Replacing the long-range repulsion in an acyclic C₁₁H₁₃ radical by a short-range lower bound

The molecule is C₁₁H₁₃, with the SMILES [CH2]C(=C)C=CC=CC=CC=C. Its 11 carbons, numbered in that order, have one π orbital each, and the 10 bonds are 1–2–3, 4–5–…–11 and 2–4. The Hamiltonian is H = −t Σ hᵢⱼ + U Σ nᵢ↑nᵢ↓ + Σ Vᵢⱼ(nᵢ − 1)(nⱼ − 1), where hᵢⱼ = Σσ (c†ᵢσ cⱼσ + h.c.) hops along a bond. Here t = 2.4 eV and U = 11.26 eV. The geometry is idealized as flat, with bonds of 1.4 Å and 120° angles; 1–2–4–5, 2–4–5–6, 4–5–6–7, 5–6–7–8, 6–7–8–9, 7–8–9–10 and 8–9–10–11 are trans. The last sum has each pair of atoms once. At r Å apart, Vᵢⱼ is Ohno's form U/√(1 + (Ur/14.4)²) rounded to 0.01 eV, which at the shortest distances gives 7.59 eV at 1.40 Å, 5.25 eV at 2.425 Å and 4.68 eV at 2.80 Å.

E₀ is the lowest energy of this finite Pariser–Parr–Pople model with 11 π electrons. How much of the repulsion can a short-range model keep, while staying below it as an operator?

Bounds are rounded outwards (lower ones down, upper ones up), and the uniform repulsion W is rounded down. Errors come from the printed numbers.

Up to one-body terms the repulsion is ½Σᵢⱼ Vᵢⱼnᵢnⱼ, with Vᵢᵢ = U. Some of its rows are:
atom 1: 11.26, 7.59, 5.25, 5.25, 3.67, 2.87, 2.31, 1.95, 1.67, 1.47, 1.31
atom 2: 7.59, 11.26, 7.59, 7.59, 5.25, 3.67, 2.87, 2.31, 1.95, 1.67, 1.47
atom 3: 5.25, 7.59, 11.26, 5.25, 4.68, 3.28, 2.77, 2.20, 1.92, 1.63, 1.46
atom 4: 5.25, 7.59, 5.25, 11.26, 7.59, 5.25, 3.67, 2.87, 2.31, 1.95, 1.67
atom 5: 3.67, 5.25, 4.68, 7.59, 11.26, 7.59, 5.25, 3.67, 2.87, 2.31, 1.95
atom 6: 2.87, 3.67, 3.28, 5.25, 7.59, 11.26, 7.59, 5.25, 3.67, 2.87, 2.31

Put xᵢ = nᵢ − 1, so that Σxᵢ = 0; all eigenvalues below are on such neutral vectors. If V − W is positive semidefinite on them, dropping ½x·(V − W)x can only lower the energy. This is Onsager's argument, and it leaves the repulsion W and a one-body potential. The simpler model's ground state, tried in the full H, also gives an upper bound. A uniform on-site W can be as large as V's least eigenvalue, 2.124 eV, whose charge pattern is (0.19, −0.67, 0.28, 0.51, −0.38, 0.16, −0.04, −0.04, 0.03, −0.03, −0.01). With W = 2.12 eV, the dropped term's mean in H's numerical ground state is spread over V's eigenvectors as follows.

eigenvalue v | ⟨x²⟩ along it | ½(v − 2.12)⟨x²⟩
2.124 | 0.6394 | 0.001
2.432 | 0.6621 | 0.103
2.561 | 0.5708 | 0.126
3.087 | 0.4946 | 0.239
4.010 | 0.4782 | 0.452
5.791 | 0.2567 | 0.471
6.024 | 0.2498 | 0.488
8.570 | 0.1607 | 0.518
14.338 | 0.0896 | 0.547
24.052 | 0.0348 | 0.382

A small semidefinite program then chooses, for each of three ranges, a W that is positive semidefinite on neutral vectors and makes that mean nearly least, and V − W ⪰ 0 is checked exactly after rounding. The table has each entry where some W isn't 0.

atom or pair | V | W on-site | W up to one bond | W up to two bonds
1 | 11.26 | 5.82 | 5.15 | 8.95
2 | 11.26 | 0.48 | 4.42 | 7.35
3 | 11.26 | 4.70 | 5.62 | 7.27
4 | 11.26 | 3.38 | 4.40 | 6.31
5 | 11.26 | 1.25 | 3.95 | 4.79
6 | 11.26 | 2.86 | 2.83 | 6.01
7 | 11.26 | 2.07 | 3.76 | 6.06
8 | 11.26 | 2.40 | 4.44 | 5.17
9 | 11.26 | 2.86 | 2.39 | 5.98
10 | 11.26 | 1.16 | 4.96 | 7.17
11 | 11.26 | 5.19 | 7.70 | 8.55
1–2 | 7.59 | 0 | 1.55 | 4.65
2–3 | 7.59 | 0 | 1.51 | 3.86
2–4 | 7.59 | 0 | 1.42 | 3.30
4–5 | 7.59 | 0 | 1.32 | 2.00
5–6 | 7.59 | 0 | 0.90 | 2.29
6–7 | 7.59 | 0 | 0.41 | 2.74
7–8 | 7.59 | 0 | 1.45 | 2.30
8–9 | 7.59 | 0 | 0.59 | 2.05
9–10 | 7.59 | 0 | 0.51 | 3.07
10–11 | 7.59 | 0 | 2.95 | 4.31
1–3 | 5.25 | 0 | 0 | 2.43
1–4 | 5.25 | 0 | 0 | 1.96
2–5 | 5.25 | 0 | 0 | 0.51
3–4 | 5.25 | 0 | 0 | 1.01
4–6 | 5.25 | 0 | 0 | 0.89
5–7 | 5.25 | 0 | 0 | 0.64
6–8 | 5.25 | 0 | 0 | 0.73
7–9 | 5.25 | 0 | 0 | 0.73
8–10 | 5.25 | 0 | 0 | 0.63
9–11 | 5.25 | 0 | 0 | 1.62

Each interacting model's energy is certified by Barta's inequality in Lieb's cone of spin-reflection-positive states, in about 3.1 s. The best determinant found gives −20.108 eV, which is 1.419 eV above the last row's upper bound. Errors are measured from that bound, as shares of this correlation energy.

W | largest eigenvalue of V − W | dropped term's mean in H's state | Σ⟨nᵢ↑nᵢ↓⟩ in the simpler model | E₀ ≥ | E₀ ≤ | lower bound's error
none (Hartree) | 24.05 | 7.182 | 2.62 | −30.684 | −19.148 | 645%
uniform on-site | 21.93 | 3.327 | 2.22 | −25.546 | −20.542 | 283%
on-site | 21.28 | 2.335 | 2.07 | −24.337 | −20.827 | 198%
up to one bond | 17.11 | 1.443 | 2.00 | −23.187 | −21.227 | 117%
up to two bonds | 10.02 | 0.517 | 1.88 | −22.080 | −21.485 | 39%
all of V | 0.00 | 0.000 | 1.82 | −21.528 | −21.527 | –

Cutting V off in the fluctuations x, while keeping the one-body potential, isn't safe. Taking U alone or U and the bonds' Vᵢⱼ as W leaves least eigenvalues of −9.14 and −10.12 eV in V − W, and gives energies of about −12.344 and −24.691 eV, the first of which is above E₀.